Ground state of 32 particles with the inverse-cube repulsion 1/r³ in a hard-walled disc

32 identical classical particles are confined to the disc ρ ≤ 1 in 2 dimensions. Each of the 496 pairs adds v = 1/r³, with r the straight-line distance. Enclose the lowest energy E₀ over all configurations.

Bounds, including the cost of any other n, are rounded outwards (lower ones down, upper ones up). Gaps come from the printed bounds.

The tangent in r² at r = 1.44 gives v ≥ 0.83724 − 0.24226r² (rounded outwards). All points lie in a ball of squared radius 1, so Σ_pairs r² ≤ 1024, and E₀ ≥ 167. A regular 32-gon at ρ = 1 has the distances 0.196, 0.39, 0.581, 0.765, 0.943, 1.111, 1.269, 1.414, 1.546, 1.663, 1.764, 1.848, 1.914, 1.962, 1.99, 2. Unrounded, they give v = 132.74, 16.835, 5.1102, 2.2304, 1.1933, 0.72894, 0.48959, 0.35355, 0.27062, 0.21746, 0.18223, 0.15851, 0.14264, 0.13249, 0.12682, 0.12500, so E₀ ≤ 5152.

The best of 600 numerical descents (2 mirror lines), with its particles grouped by ρ, and with distances and energies from the unrounded positions:
particles | ρ | azimuths φ (°) | nearest r | Σv within
4 | 0.27 | 25 115 205 295 | 0.382 | 84.36
10 | 0.61 to 0.65 | 34 70 106 142 178 214 250 286 322 358 | 0.36 to 0.39 | 208.84
18 | 1 | 0 20 40 60 80 100 120 140 160 180 200 220 240 260 280 300 320 340 | 0.34 to 0.35 | 527.37
Pairs between rows add 244.38 (1 with 2), 85.32 (1 with 3), 552.24 (2 with 3). The total, verified and rounded up, gives E₀ ≤ 1702.6.

Let K(x, x′) = Σ_m K_m(ρ, ρ′) cos m(φ − φ′). If each K_m is a positive semidefinite form in a few functions of ρ, then Σ_ij K, with i = j included, is a sum of squares. Subtracting it and sharing the one-body terms among the pairs gives E₀ ≥ 496 min [v − 2K(x, x′) + W(x) + W(x′)] with W = −K(x, x)/31. With functions adapted to the trial configuration above, a semidefinite program picks K at sampled positions, and the minimum is then bounded rigorously on small cells that cover all positions. Its dual, the relaxed optimum, is a pair distribution that no configuration need have. The table gives its (uncertified) particle count and mean ρ in zones cut midway between the rows above. Gaps are relative to 32a|v′(a)| = 2298, with a = 0.347 the median nearest distance.
functions for m = 0, 1, … | relaxed optimum | lower bound | gap | seconds
4 2 2 1 1 1 | 4.72 at 0.39, 0.46 at 0.53, 26.82 at 1 | 855 | 37% | 5.1
5 3 3 2 2 2 1 1 1 | 2.13 at 0.28, 6.87 at 0.52, 23 at 1 | 1305 | 17% | 5.4
7 5 4 4 4 3 3 2 2 2 1 1 1 | 3.21 at 0.25, 9.12 at 0.61, 19.67 at 1 | 1629.8 | 3.2% | 6.2
9 7 7 6 6 5 5 4 4 4 3 3 3 2 2 1 1 1 1 1 | 3.95 at 0.27, 9.84 at 0.63, 18.21 at 1 | 1695.8 | 0.30% | 16
11 9 9 8 8 8 7 7 6 6 5 5 4 4 4 3 3 3 2 2 2 1 1 1 1 1 | 3.95 at 0.27, 9.79 at 0.63, 18.26 at 1 | 1697.6 | 0.22% | 22

A harmonic costs nothing on a thin ring where its own sum vanishes. On the trial's largest row, the unrounded angles give Σ_ij cos m(φ − φ′) = 0, 0.0006, 0, 0.01, 0, 0.003, 0, 0.02, 0, 0.03, 0, 0.01, 0, 0.06 for m = 1 to 14. Of the best kernel's gap of 5.0 (with shares from unrounded values), 19% is the trial's Σ_ij K, led by m = 0 (6%) and m = 10 (5%). Passing from sampled positions to whole cells loses 61%, and the rest is pairs above the minimum.

The number n of particles with ρ < 0.8125 is 14 in the trial and 13.74 in the best kernel's relaxed optimum. Once n is fixed, pairs with two, one or no particles there can have separate minima. For n = 14 a new kernel gives 91 × 3.60677 + 252 × 3.53805 + 153 × 3.13007 ≥ 1698.7. One more kernel is made for n = 0 to 13 together and one for n = 15 to 32 together (77 s in all), and each n takes the best bound from any kernel, the earlier ones included:
n | E, at least
0 to 11 | 1733.1
12 | 1718.2
13 | 1702.8
14 | 1698.7
15 | 1720.5
16 | 1750.8
17 to 32 | 1780.2
Every ground state thus has n = 14, and any other n costs at least 0.2 more. In all, 1698.7 ≤ E₀ ≤ 1702.6, a gap of 0.17% against the tangent's 67%.